A two-dimensional donor in a disc with a harmonic potential and a Robin wall: local-energy bounds

In effective atomic units, H = −½∇² − 1/r + 0.005r² acts in the 2D continuum region r < 4, with ∂ψ/∂r = −½ψ at r = 4. States go as e^(imφ). Bound E, the lowest level with m = 1, from both sides. Levels are counted within that sector.

Bounds are rounded outwards (lower ones down, upper ones up). Gaps come from the printed numbers.

Put r = 4x and write the radial function as r f(x). On 0 < x < 1,
  Hf = [−25x f″ − 75f′ − (200 − 64x³)f]/(800x).
The boundary condition is f′(1) = −3f(1). If f > 0 inside, E lies between the extremes of the local energy e = Hf/f (Barta). For e to stay finite, f needs f′(0) = −(8/3)f(0) (the cusp).

For f = a₀ + a₁x + a₂x² that means 8a₀ + 3a₁ = 0 and 3a₀ + 4a₁ + 5a₂ = 0, so f = 15 − 40x + 23x². It has a zero between 0 and 3/4, since f(3/4) = −33/16, and gives no bound.

Degree 5 allows:
  f = 33 − 88x + 113x² − 88x³ + 40x⁴ − 8x⁵,
  f′ = −88 + 226x − 264x² + 160x³ − 40x⁴,
  f″ = 226 − 528x + 480x² − 160x³,
  800x·Hf = −5000x + 10400x² − 4288x³ − 6632x⁴ + 8832x⁵ − 5632x⁶ + 2560x⁷ − 512x⁸,
  e = (−625 + 1300x − 536x² − 829x³ + 1104x⁴ − 704x⁵ + 320x⁶ − 64x⁷)/(3300 − 8800x + 11300x² − 8800x³ + 4000x⁴ − 800x⁵).
Expand both polynomials in x^j(1 − x)^(7 − j):
j | numerator | denominator | ratio
0 | −625 | 3300 | −0.1894
1 | −3075 | 14300 | −0.2150
2 | −5861 | 27800 | −0.2108
3 | −5884 | 31200 | −0.1886
4 | −3447 | 21300 | −0.1618
5 | −1351 | 8700 | −0.1553
6 | −347 | 2000 | −0.1735
7 | −34 | 200 | −0.1700
The denominators are positive, so f has no other zero and e is a weighted mean of the ratios. Rows 1 and 5, rounded outwards, prove −0.2151 ≤ E ≤ −0.1552. Subdivision sharpens that to −0.2036 ≤ E ≤ −0.1667, with e least near x = 0.24.

Degree 8 does better:
  f = 318 − 848x + 1081x² − 904x³ + 582x⁴ − 308x⁵ + 128x⁶ − 36x⁷ + 5x⁸,
  f′ = −848 + 2162x − 2712x² + 2328x³ − 1540x⁴ + 768x⁵ − 252x⁶ + 40x⁷,
  f″ = 2162 − 5424x + 6984x² − 6160x³ + 3840x⁴ − 1512x⁵ + 280x⁶,
  800x·Hf = −46600x + 122800x² − 148048x³ + 98828x⁴ − 22816x⁵ − 26756x⁶ + 34448x⁷ − 20712x⁸ + 8192x⁹ − 2304x¹⁰ + 320x¹¹,
  e = (−11650 + 30700x − 37012x² + 24707x³ − 5704x⁴ − 6689x⁵ + 8612x⁶ − 5178x⁷ + 2048x⁸ − 576x⁹ + 80x¹⁰)/(63600 − 169600x + 216200x² − 180800x³ + 116400x⁴ − 61600x⁵ + 25600x⁶ − 7200x⁷ + 1000x⁸).
Expand both polynomials in x^j(1 − x)^(10 − j):
j | numerator | denominator | ratio
0 | −11650 | 63600 | −0.183176
1 | −85800 | 466400 | −0.183962
2 | −284962 | 1551800 | −0.183633
3 | −564189 | 3075200 | −0.183464
4 | −736791 | 4014000 | −0.183555
5 | −662338 | 3604800 | −0.183738
6 | −414788 | 2256000 | −0.183860
7 | −178827 | 972000 | −0.183978
8 | −50803 | 276200 | −0.183936
9 | −8582 | 46800 | −0.183376
10 | −662 | 3600 | −0.183889
Rows 7 and 0, rounded outwards, prove −0.183979 ≤ E ≤ −0.183176.

The next level in the sector is Δ ≈ 0.620 higher. Polynomials fitted to flatten e about a numerical solution's energy, checked exactly, give:
degree | lower | upper | gap/Δ | seconds
4 | −0.214 | −0.139 | 0.12 | 0.007
6 | −0.1847 | −0.1827 | 0.0032 | 0.009
8 | −0.183725 | −0.183695 | 4.8e-5 | 0.01
10 | −0.18371052 | −0.18371018 | 5.5e-7 | 0.02

At E ≈ −0.1837 the eigenfunction's series begins 1 − 2.67x + 3.40x² − 2.86x³ + 1.89x⁴ − 1.11x⁵, and f/318 begins 1 − 2.67x + 3.40x² − 2.84x³ + 1.83x⁴ − 0.969x⁵. The printed f of degree 8 has ⟨r⟩ ≈ 2.280, against 2.280 for the eigenfunction (both uncertified). Its bounds are 0.0013 Δ apart, while its mean energy is only 1.1e-8 Δ above E (from unrounded values).

The sector's lowest level of H + g/r is concave in g, with slope ⟨1/r⟩. Local-energy bounds put it above −0.1310 at g = 0.1, above −0.2388 at g = −0.1 and below −0.1837 at g = 0. The two chords give 0.527 ≤ ⟨1/r⟩ ≤ 0.551.